Extended Bose–Hubbard model on the two-leg ladder at filling 1/2

Each site of the infinite two-leg ladder holds any number of bosons, n = b†b. A site has 2 leg bonds and 1 rung bond.
H = −Σ_leg K_ij − Σ_rung K_ij + 4 Σ_leg n_i n_j + 4 Σ_rung n_i n_j + Σ u_i, with K_ij = b_i†b_j + h.c. and u = 6n(n − 1).
Bound e, the lowest energy per site at mean density ⟨n⟩ = 1/2.

Bounds and percentage ranges are rounded outwards (lower ends down, upper ends up). Gaps and other percentages come from the printed numbers.

Anderson's bound writes H as a sum of overlapping cluster Hamiltonians h, each at least its lowest level. Single bonds need no chemical potential here. Each h conserves N = Σ n, so small N can be diagonalized (levels at or near the minimum are rounded down, to certified floors). For the tail of large N, h is bounded by a sum of one-site floors, since ±K_ij ≤ n_i + n_j, and n_i n_j ≥ 0.
A leg bond has h = −K₁₂ + 4n₁n₂ + (1/3)(u₁ + u₂). On |1, 1⟩, |2, 0⟩ (symmetrized) it is [4, −2; −2, 4]. For N = 0…2 the lowest levels are 0, −1.0001, 2. For whole n the floor is 2n² − 3n ≥ 3n − 4 on each end, so h ≥ 3N − 8, which is at least 1 from N = 3 on.
A rung bond has the same h as a leg bond.
So e ≥ −1.0001 + 1/2 × (−1.0001) ≥ −1.501.

For the star of bonds around a site, let h be 0.44u − 2.36n at the centre, plus the mean of 0.37u − 1.58n − K + 4n n_centre over its 2 leg neighbours, plus 0.19u − 0.79n − 0.5K + 2n n_centre for its rung neighbour. For N = 0…4 the lowest levels are 0, −2.7439, −2.676, −2.737, −1.623, and none is below −0.011 from there to N = 8. For whole n the floor is 2.64n² − 6.5n ≥ 3n − 8.44 on the centre, 1.11n² − 2.4n ≥ 3n − 6.36 on each of 2 tips and 1.14n² − 2.43n ≥ 3n − 6.3 on one tip, so h ≥ 3N − 27.46, which is at least −0.46 from N = 9 on. The stars add up to H with u replaced by u − 4.73n, so e ≥ 2.365 − 2.7439 ≥ −0.379.

Trial states bound e from above. The best Gutzwiller product of one-site states that was found has n = 0 on 2 of 4 sites, and n = 1 on 2 of 4 sites. On-site energy 0, neighbours' interaction 0 and hopping 0 give, allowing 0.001 for rounding errors, e ≤ 0.001. Products of clusters of 2 sites, holding 1/2 of the leg bonds, give −0.062. Matrix-product states of bond dimension 2, 4, 8 and 12 give −0.113, −0.206, −0.221 and −0.221.

In the table, a cluster's bonds first have equal weights within a class, each with its share of its ends. Then each u, n, K_ij and n_i n_j gets its own weight. The chemical potential is optimized for every entry. Sectors up to the listed N are certified one by one, on symmetric states, which hold the lowest level by Perron–Frobenius. A double star is a bond and every bond that touches it. 'With all neighbours' adds every adjacent site, and all bonds among them. A ball of radius 2 has the sites within two steps of one, and their bonds. An asterisk means that the tail's floor is reached, so a higher N could do better. Gaps from the reweighted bounds to −0.221 are relative to T = 0.543, the size of the hopping energy in the matrix-product state.
clusters | sites | N ≤ | states in the largest sector | e ≥ (equal) | e ≥ (reweighted) | gap | seconds
bonds | 2, 2 | 24 | 13 | −1.501 | −1.501 | 236% | 0.2
stars | 4 | 8 | 95 | −0.377 | −0.376 | 29% | 0.3
4-rings | 4 | 6 | 24 | −0.737 | −0.737 | 95% | 0.05
double stars | 6, 6 | 13 | 4284 | −0.396 | −0.341 | 22% | 4
two 4-rings on one bond | 6 | 13 | 2184 | −0.420 | −0.342 | 22% | 1
bonds with all neighbours | 6, 6 | 13 | 4284 | −0.435 | −0.341 | 22% | 4
balls of radius 2 | 8 | 17 | 173547 | −0.299 | −0.270* | 9.0% | 160
4-rings with all neighbours | 8 | 17 | 86526 | −0.357 | −0.281* | 11% | 44

For the balls of radius 2, leaving the weights of n, of u or of the bonds unoptimized gives −0.285, −0.279 or −0.298. With all weights free, also making equivalent sites agree on every P(n) up to n = 4 adds nothing visible. Thus −0.270 ≤ e ≤ −0.221, and the Gutzwiller bound is too high by 40% to 50% of T.

With the hopping scaled by s, using reweighted bonds with all neighbours:
s | e ≥ | Gutzwiller e ≤ | its largest |⟨b⟩|
1/4 | −0.014 | 0.001 | 0
1/2 | −0.064 | 0.001 | 0
3/4 | −0.169 | 0.001 | 0
5/4 | −0.574 | 0.001 | 0
3/2 | −0.849 | −0.062 | 0.64
2 | −1.472 | −0.674 | 0.66
As e is concave in s, the true hopping energy at s = 1 is at least (−1.472 + 0.221)/1 = −1.251 and at most (−0.221 + 0.064)/0.5 = −0.314.